Casimir inequalities for a spin-(½, 5/2, ½) Heisenberg strip with three sites, three triangles and three squares per cell

Each cell n ∈ ℤ has spins aₙ, bₙ and cₙ of lengths ½, 5/2 and ½ (ħ = 1), and

H = Σₙ [2 (aₙ·bₙ + bₙ·cₙ + aₙ·aₙ₊₁ + cₙ·cₙ₊₁) + 3 (aₙ·cₙ + bₙ·bₙ₊₁ + cₙ·aₙ₊₁)].

Bound the ground-state energy per cell, e, in exact rationals by adding angular momenta.

Bounds and percentage ranges are rounded outwards (lower ends down, upper ends up), but a fraction's decimal after ≈ is rounded to the nearest. The gap and percentages come from the printed bounds.

Averaged over n, let x = ⟨aₙ·bₙ + bₙ·cₙ⟩/2, y = ⟨aₙ·cₙ⟩, z = ⟨aₙ·aₙ₊₁ + cₙ·cₙ₊₁⟩/2, u = ⟨bₙ·bₙ₊₁⟩ and v = ⟨cₙ·aₙ₊₁⟩, so that e = 4x + 3y + 4z + 3u + 3v. A block here is two groups of spins, with one coupling inside each and one between them. The pairs in a group of total length A add up to [A(A + 1) − Σs(s + 1)]/2, and groups of lengths A ≥ B have a scalar product in [−B(A + 1), AB]. A block's lowest level, averaged over its images under the lattice's symmetries, is a linear inequality on the means, and a linear program combines these.

Single bonds give x ≥ −7/4, y ≥ −3/4, z ≥ −3/4, u ≥ −35/4 and v ≥ −3/4, so e ≥ −7 − 9/4 − 3 − 105/4 − 9/4 = −163/4 = −40.75.

Blocks of three spins:
- With a₁ + c₁ of length 0 or 1, 2 b₁·(a₁ + c₁) + 7 a₁·c₁ is at least 0 − 21/4 = −21/4 or −7 + 7/4 = −21/4, so 4x + 7y ≥ −21/4 (the last optimum had −49/4).
- a₁·(b₁ + a₂) ≥ −½×(3 + 1), so x + z ≥ −2 (was −5/2).
- c₁·(b₁ + a₂) ≥ −½×(3 + 1), so x + v ≥ −2 (was −5/2).
- (a₁ + c₁ + a₂)² ≥ 3/4 (spin ½ or more) puts its three pairs' sum at or above (3/4 − 3×3/4)/2, so y + z + v ≥ −3/4 (was −9/4).
- b₂·(b₁ + b₃) ≥ −5/2×(5 + 1), so u ≥ −15/2 (was −35/4).
Then e = (1/6)(4x + 7y) + (13/6)(x + z) + (7/6)(x + v) + (11/6)(y + z + v) + 3u ≥ −7/8 − 13/3 − 7/3 − 11/8 − 45/2 = −377/12 ≈ −31.4167. An optimal point is x = −14/9, y = 5/36, z = −4/9, u = −15/2, v = −4/9.

Blocks of four spins:
- With a₁ + c₁ of length 0 or 1, (a₁ + c₁)·(b₁ + a₂) + 4 a₁·c₁ is at least 0 − 3 = −3 or −4 + 1 = −3, so 2x + 4y + z + v ≥ −3 (was −31/9).
- a₂·(a₁ + c₁ + b₂) ≥ −½×(7/2 + 1), so x + z + v ≥ −9/4 (was −22/9).
- b₂·(b₁ + a₂ + b₃) ≥ −5/2×(11/2 + 1), so x + 2u ≥ −65/4 (was −149/9).
- a₂·(a₁ + c₁ + a₃) ≥ −½×(3/2 + 1), so 2z + v ≥ −5/4 (was −4/3).
Then e = (7/10)(2x + 4y + z + v) + (11/10)(x + z + v) + (3/2)(x + 2u) + (1/5)(y + z + v) + (2z + v) ≥ −21/10 − 99/40 − 195/8 − 3/20 − 5/4 = −607/20 = −30.35. An optimal point is x = −27/20, y = 3/20, z = −7/20, u = −149/20, v = −11/20.

Blocks of five spins:
- With a₂ + c₂ of length 0 or 1, 2 (a₂ + c₂)·(c₁ + b₂ + a₃) + 9 a₂·c₂ is at least 0 − 27/4 = −27/4 or −9 + 9/4 = −27/4, so 4x + 9y + 4z + 4v ≥ −27/4 (was −153/20).
- a₂·(a₁ + c₁ + b₂ + a₃) ≥ −½×(4 + 1), so x + 2z + v ≥ −5/2 (was −13/5).
- b₂·(b₁ + a₂ + c₂ + b₃) ≥ −5/2×(6 + 1), so x + u ≥ −35/4 (was −44/5).
Then e = (1/5)(4x + 9y + 4z + 4v) + (x + 2z + v) + (7/5)(x + u) + (4/5)(x + 2u) + (6/5)(y + z + v) ≥ −27/20 − 5/2 − 49/4 − 13 − 9/10 = −30. An optimal point is x = −5/4, y = 1/4, z = −1/4, u = −15/2, v = −3/4. Such blocks of six gain nothing in x, y, z, u and v alone.

All two-group blocks of up to six among seven consecutive spins (ordered a₁, b₁, c₁, a₂, …), with 12 unknowns, stay at −30.

From above, take products of blocks in which two groups at full length are coupled to their least total spin. The projection theorem gives the moments, and a bond between blocks has their product. Periods of 1, 2 and 3 cells were searched.
- Single spins, repeated every two cells: point a₁, c₁, b₂ up and b₁, a₂, c₂ down. Then x = −5/4, y = 1/4, z = −1/4, u = −25/4 and v = −1/4, so e ≤ −99/4 = −24.75.
- Pairs: nothing lower was found.
- Up to four spins: nothing lower was found.

Numerically, weighted clusters of 9 spins certify e ≥ −29.148 (0.7 s for the best cluster tried), and a matrix-product state of bond dimension 32 certifies e ≤ −28.099 (2 s). The gap between the rational bounds −30 and −99/4 is 5.25, about 19% of |e| ≈ 28.099. By the numerical bounds, the rational lower bound's own error is 16 to 37% of that gap.

The matrix-product state has x = −1.386, y = 0.241, z = −0.295, u = −7.006 and v = −0.360 (uncertified). Its excess over −30, which includes its own error, is the sum of each inequality's slack times its multiplier:

inequality | slack | multiplier | product
4x + 9y + 4z + 4v ≥ −27/4 | 0.755 | 1/5 | 0.151
x + 2z + v ≥ −5/2 | 0.164 | 1 | 0.164
x + u ≥ −35/4 | 0.358 | 7/5 | 0.501
x + 2u ≥ −65/4 | 0.852 | 4/5 | 0.682
y + z + v ≥ −3/4 | 0.336 | 6/5 | 0.403

These products, from the rounded means, add up to 1.901.

With coupling J on the y, u and v bonds, e = 4x + Jy + 4z + Ju + Jv. Other blocks then matter too:
- a₂·(a₁ + b₂ + a₃) ≥ −½×(7/2 + 1), so x + 2z ≥ −9/4.

J | optimal x, y, z, u, v | e ≥
0 to 18/11 | −7/4, 1/4, −1/4, −7, −1/4 | −8 − 7J
18/11 to 18/7 | −5/4, 5/36, −1/2, −15/2, −1/4 | −7 − (137/18)J
18/7 to 8 | −5/4, 1/4, −1/4, −15/2, −3/4 | −6 − 8J